The spinless Salpeter equation for a particle of mass 2 in a potential that changes its power

In the continuum in three dimensions (ħ = c = 1), H = √(p² + 4) + V(r), with V = 0.5r⁴/(1 + r²). Bound the lowest level E for ℓ = 0, 1 and 2. Gaps are relative to the kinetic energy, without the rest mass.

Bounds are rounded outwards (lower ones down, upper ones up). Gaps and other percentages come from the printed numbers.

Two local substitutes for the root give lower bounds. One is Herbst's inequality, which in the sector ℓ is |p| ≥ C/r with C = 2Γ(ℓ/2 + 1)²/Γ(ℓ/2 + ½)². It's applied after √(p² + 4) ≥ s|p| + 2√(1 − s²) for any s in [0, 1]. The other uses that the square root is operator monotone: for any φ(r), 4 + p² ≥ M = 4 + φ′ + (2ℓ + 2)φ/r − φ², so H ≥ V + √M if M ≥ 0. From above, the root lies below each tangent (4 + p² + μ²)/(2μ), which gives a Schrödinger operator, and Ritz's method can take it exactly in momentum space. All bounds are proved in interval arithmetic. Brackets show the gap to the best bound on the other side.

For ℓ = 0, where the kinetic energy is about 0.466 (uncertified):
- With C = 2/π and s = 0.4, V + 0.4C/r ≥ 0.4407, with its minimum at r ≈ 0.75, and the mass adds about 1.8330, so E ≥ 2.273 (105%).
- φ = 6r/(4 + r²) gives M = 4 + 18/(4 + r²) − 48r²/(4 + r²)² and E ≥ 2.632 (28%), tightest at r ≈ 1.0.
- φ = 3r/(4 + r²) + 16r/(25 + r²) gives M = 4 + 9/(4 + r²) + 48/(25 + r²) − 15r²/(4 + r²)² − 96r²/((25 + r²)(4 + r²)) − 288r²/(25 + r²)² and E ≥ 2.674 (19%), tightest at r ≈ 0.97.
- The best φ solves a Klein–Gordon problem: a validated node count shows 4 + p² ≥ max(2.754 − V, 0)², so E ≥ 2.7540 (1.5%).
- The nonrelativistic tangent μ = 2 adds 2 to the level of p²/4 + V, at most 0.83350, so E ≤ 2.8335 (17%).
- The tangent μ = 2.47 adds about 2.04472 to the level of p²/4.94 + V, at most 0.73780, so E ≤ 2.7826 (6.1%).
- The radial function e^(−1.7r) has ⟨V⟩ ≈ 0.322134 and ⟨p²⟩ = 2.89, so Jensen's inequality would put its kinetic term below 2.62489. Its momentum density, ∝ p²/(p² + 2.89)⁴, gives about 2.547873, so E ≤ 2.8701 (25%).
- Polynomials of 4, 6 and 8 terms times e^(−6r) give E ≤ 2.8668, 2.7630 and 2.7609 (1.8 s).
So 2.7540 ≤ E ≤ 2.7609, a gap of 1.5%. The last Ritz step gained 30% of that.

For ℓ = 1, where the kinetic energy is about 0.797 (uncertified):
- With C = π/2 and s = 0.6, V + 0.6C/r ≥ 1.1863, with its minimum at r ≈ 1.1, and the mass adds about 1.6000, so E ≥ 2.786 (64%).
- φ = 8r/(4 + r²) gives M = 4 + 40/(4 + r²) − 80r²/(4 + r²)² and E ≥ 3.148 (19%), tightest at r ≈ 1.3.
- φ = 11r/(4 + r²) − 1.47r/(1 + r²) gives M = 4 − 7.35/(1 + r²) + 55/(4 + r²) + 0.7791r²/(1 + r²)² + 32.34r²/((1 + r²)(4 + r²)) − 143r²/(4 + r²)² and E ≥ 3.218 (10%), tightest at r ≈ 0 and 1.3.
- The best φ gives E ≥ 3.2913 (1.0%).
- The nonrelativistic tangent μ = 2 adds 2 to the level of p²/4 + V, at most 1.47263, so E ≤ 3.4727 (23%).
- The tangent μ = 2.81 adds about 2.11674 to the level of p²/5.62 + V, at most 1.21422, so E ≤ 3.3310 (5.0%).
- The radial function r e^(−2.2r) has ⟨V⟩ ≈ 0.51754 and ⟨p²⟩ = 4.84, so Jensen's inequality would put its kinetic term below 2.97322. Its momentum density, ∝ p⁴/(p² + 4.84)⁶, gives about 2.88755, so E ≤ 3.4051 (14%).
- Polynomials of 4, 6 and 8 terms times r e^(−6r) give E ≤ 3.37958, 3.30001 and 3.29966 (1.9 s).
So 3.2913 ≤ E ≤ 3.29966, a gap of 1.0%. The last Ritz step gained 4.2% of that.

For ℓ = 2, where the kinetic energy is about 1.13 (uncertified):
- With C = 8/π and s = 0.71, V + 0.71C/r ≥ 1.921, with its minimum at r ≈ 1.3, and the mass adds about 1.408, so E ≥ 3.32 (45%).
- φ = 9r/(4 + r²) gives M = 4 + 63/(4 + r²) − 99r²/(4 + r²)² and E ≥ 3.66 (15%), tightest at r ≈ 1.4.
- φ = 13r/(4 + r²) − 1.8r/(1 + r²) gives M = 4 − 12.6/(1 + r²) + 91/(4 + r²) + 0.36r²/(1 + r²)² + 46.8r²/((1 + r²)(4 + r²)) − 195r²/(4 + r²)² and E ≥ 3.730 (8.8%), tightest at r ≈ 1.5.
- The best φ gives E ≥ 3.8215 (0.75%).
- The nonrelativistic tangent μ = 2 adds 2 to the level of p²/4 + V, at most 2.13734, so E ≤ 4.1374 (28%).
- The tangent μ = 3.1 adds about 2.19516 to the level of p²/6.2 + V, at most 1.67268, so E ≤ 3.8679 (4.1%).
- The radial function r² e^(−2.6r) has ⟨V⟩ ≈ 0.735645 and ⟨p²⟩ = 6.76, so Jensen's inequality would put its kinetic term below 3.28025. Its momentum density, ∝ p⁶/(p² + 6.76)⁸, gives about 3.191657, so E ≤ 3.9274 (9.4%).
- Polynomials of 4, 6 and 8 terms times r² e^(−5r) give E ≤ 3.830946, 3.830031 and 3.829995 (1.9 s).
So 3.8215 ≤ E ≤ 3.829995, a gap of 0.75%. The last Ritz step gained 0.42% of that.

The step from ℓ = 0 to ℓ = 1 is therefore between 0.530 and 0.546.